A Lovász matrix for six Pauli strings on three qubits

Each site has a spin ½ with Pauli matrices X, Y, Z, and a string is a product of these. Enclose the lowest eigenvalue E₀ of
  (a) H = −2Y₁ + X₃ + Z₃ + 3X₁Y₂ − 2X₂X₃ − 2Z₂Z₃
  (b) H = 2Y₁ + 2X₃ − 3Z₃ + 3X₁Y₂ − 3X₂X₃ − 3Z₂Z₃
  (c) H = Y₁ − X₃ + Z₃ − 2X₁Y₂ + 2X₂X₃ + Z₂Z₃

Bounds are rounded outwards (lower ones down, upper ones up). Percentages come from the rounded numbers as printed.

(a) These terms anticommute:
  Y₁ with X₁Y₂
  X₃ with Z₃, Z₂Z₃
  Z₃ with X₂X₃
  X₁Y₂ with X₂X₃, Z₂Z₃
On any set of mutually anticommuting strings P, Σ⟨P⟩² ≤ 1, because the operator Σ⟨P⟩P has the mean Σ⟨P⟩² and squares to that same number. These inequalities can be added with weights. The weighted sets
  5 × {Y₁, X₁Y₂}
  2 × {X₁Y₂, X₂X₃}
  3 × {Z₃, X₂X₃}
  2 × {X₁Y₂, Z₂Z₃}
  3 × {X₃, Z₂Z₃}
add up to 5⟨Y₁⟩² + 3⟨X₃⟩² + 3⟨Z₃⟩² + 9⟨X₁Y₂⟩² + 5⟨X₂X₃⟩² + 5⟨Z₂Z₃⟩² ≤ 15. By Cauchy–Schwarz, with each squared coupling divided by its coefficient in that sum,
  ⟨H⟩² ≤ 15·(4/5 + 1/3 + 1/3 + 9/9 + 4/5 + 4/5) = 61,
so E₀ ≥ −√61 ≥ −7.8103.

The strings Z₃, X₃, Z₂Z₃, X₁Y₂, X₂X₃ form an odd cycle in which only neighbours anticommute, so such sets need not be optimal. Write H = Σ hₖPₖ, in the order of H's terms. For a real symmetric N ⪰ 0, the operator Σ NₖₗPₖPₗ is a sum of squares, and the entries of anticommuting pairs drop out of it. With Nₖₗ = −3hₖhₗ for commuting pairs, take N =
  [25, 6, 6, −8, −12, −12]
  [6, 10, 3, −9, 6, −9]
  [6, 3, 10, −9, −9, 6]
  [−8, −9, −9, 13, 2, 2]
  [−12, 6, −9, 2, 24, −12]
  [−12, −9, 6, 2, −12, 25]
It is positive semidefinite, since
  xᵀNx = (1/10)(6x₁ + 10x₂ + 3x₃ − 9x₄ + 6x₅ − 9x₆)² + (1/490)(−26x₁ − 63x₃ + 49x₄ + 74x₅ − 61x₆)² + (1/49)(6x₁ + 7x₃ − 9x₅ + 6x₆)² + (1/105)(−37x₁ + 13x₅ + 30x₆)² + (1/65730)(−629x₁ + 626x₅)² + (143/626)x₁².
All cross terms cancel in 3H² + Σ NₖₗPₖPₗ = 3·23 + 107. So H² ≤ 176/3 and E₀ ≥ −4√33/3 ≥ −7.6595.

For an upper bound, take the state (unnormalized, with Z = 1 on ↑):
  −4i|↑↑↑⟩ + 3i|↑↑↓⟩ + i|↑↓↑⟩ − 6i|↑↓↓⟩ + 3|↓↑↑⟩ + |↓↑↓⟩ − 2|↓↓↑⟩ + 7|↓↓↓⟩ on sites 1, 2 and 3, with ⟨Y₁⟩ = 106/125, ⟨X₃⟩ = −58/125, ⟨Z₃⟩ = −13/25, ⟨X₁Y₂⟩ = −64/125, ⟨X₂X₃⟩ = 92/125, ⟨Z₂Z₃⟩ = 19/25
This gives ⟨H⟩ = −2·(106/125) − 58/125 − 13/25 + 3·(−64/125) − 2·(92/125) − 2·(19/25) = −7.208.

Hence −7.6595 ≤ E₀ ≤ −7.208, a gap of 6.3% of the trial energy's depth below the spectrum's mean (at 0). Numerically (uncertified) E₀ ≈ −7.2356, so the lower bound has 94% of the slack.

(b) The weighted sets
  2 × {Y₁, X₁Y₂}
  3 × {Z₃, X₂X₃}
  1 × {X₁Y₂, Z₂Z₃}
  2 × {X₃, Z₂Z₃}
add up to 2⟨Y₁⟩² + 2⟨X₃⟩² + 3⟨Z₃⟩² + 3⟨X₁Y₂⟩² + 3⟨X₂X₃⟩² + 3⟨Z₂Z₃⟩² ≤ 8. By Cauchy–Schwarz,
  ⟨H⟩² ≤ 8·(4/2 + 4/2 + 9/3 + 9/3 + 9/3 + 9/3) = 128,
so E₀ ≥ −8√2 ≥ −11.3138.

With Nₖₗ = −2hₖhₗ for commuting pairs, take N =
  [29, −8, 12, 12, 12, 12]
  [−8, 18, −2, −12, 12, −13]
  [12, −2, 27, 18, 19, −18]
  [12, −12, 18, 19, 4, −3]
  [12, 12, 19, 4, 28, −18]
  [12, −13, −18, −3, −18, 34]
It is positive semidefinite, since
  xᵀNx = (1/18)(−8x₁ + 18x₂ − 2x₃ − 12x₄ + 12x₅ − 13x₆)² + (1/99)(20x₁ + 50x₃ + 33x₄ + 36x₅ − 35x₆)² + (1/14949)(100x₁ + 151x₃ + 213x₅ − 175x₆)² + (1/88335)(1304x₁ + 585x₅ + 889x₆)² + (1/508365)(869x₁ + 784x₆)² + (57/1738)x₆².
All cross terms cancel in 2H² + Σ NₖₗPₖPₗ = 2·44 + 155. So H² ≤ 243/2 and E₀ ≥ −9√6/2 ≥ −11.0228.

For an upper bound, take the state:
  6i|↑↑↑⟩ − i|↑↑↓⟩ − 3i|↑↓↑⟩ + 3i|↑↓↓⟩ + 7|↓↑↑⟩ − 2|↓↑↓⟩ + 2|↓↓↓⟩ on sites 1, 2 and 3, with ⟨Y₁⟩ = −25/28, ⟨X₃⟩ = −29/56, ⟨Z₃⟩ = 19/28, ⟨X₁Y₂⟩ = −25/56, ⟨X₂X₃⟩ = 5/8, ⟨Z₂Z₃⟩ = 3/4
This gives ⟨H⟩ = 2·(−25/28) + 2·(−29/56) − 3·(19/28) + 3·(−25/56) − 3·(5/8) − 3·(3/4) = −289/28 ≤ −10.3214.

Hence −11.0228 ≤ E₀ ≤ −10.3214, a gap of 6.8% of the trial energy's depth below the spectrum's mean (at 0). Numerically E₀ ≈ −10.3756, so the lower bound has 92% of the slack.

(c) The weighted sets
  1 × {Y₁, X₁Y₂}
  1 × {X₁Y₂, X₂X₃}
  1 × {Z₃, X₂X₃}
  1 × {X₃, Z₂Z₃}
add up to ⟨Y₁⟩² + ⟨X₃⟩² + ⟨Z₃⟩² + 2⟨X₁Y₂⟩² + 2⟨X₂X₃⟩² + ⟨Z₂Z₃⟩² ≤ 4. By Cauchy–Schwarz,
  ⟨H⟩² ≤ 4·(1 + 1 + 1 + 4/2 + 4/2 + 1) = 32,
so E₀ ≥ −4√2 ≥ −5.6569.

With Nₖₗ = −5hₖhₗ for commuting pairs, take N =
  [17, 5, −5, −7, −10, −5]
  [5, 14, −4, −10, 10, −9]
  [−5, −4, 11, 10, 6, −5]
  [−7, −10, 10, 13, 0, 1]
  [−10, 10, 6, 0, 23, −10]
  [−5, −9, −5, 1, −10, 14]
It is positive semidefinite, since
  xᵀNx = (1/13)(−7x₁ − 10x₂ + 10x₃ + 13x₄ + x₆)² + (1/23)(−10x₁ + 10x₂ + 6x₃ + 23x₅ − 10x₆)² + (1/155779)(895x₁ + 324x₂ + 521x₃ − 945x₆)² + (1/349070)(1095x₁ + 670x₂ − 999x₆)² + (1/5494)(41x₁ − 33x₆)² + (161/205)x₆².
All cross terms cancel in 5H² + Σ NₖₗPₖPₗ = 5·12 + 92. So H² ≤ 152/5 and E₀ ≥ −5.5137.

For an upper bound, take the state:
  2|↑↑↑⟩ + 5|↑↑↓⟩ − 2|↑↓↑⟩ − i|↓↑↑⟩ − 4i|↓↑↓⟩ + 3i|↓↓↑⟩ + 3i|↓↓↓⟩ on sites 1, 2 and 3, with ⟨Y₁⟩ = −14/17, ⟨X₃⟩ = 23/34, ⟨Z₃⟩ = −8/17, ⟨X₁Y₂⟩ = 19/34, ⟨X₂X₃⟩ = −25/34, ⟨Z₂Z₃⟩ = −10/17
This gives ⟨H⟩ = −14/17 − 23/34 − 8/17 − 2·(19/34) + 2·(−25/34) − 10/17 = −175/34 ≤ −5.1470.

Hence −5.5137 ≤ E₀ ≤ −5.1470, a gap of 7.1% of the trial energy's depth below the spectrum's mean (at 0). Numerically E₀ ≈ −5.1662, so the lower bound has 95% of the slack.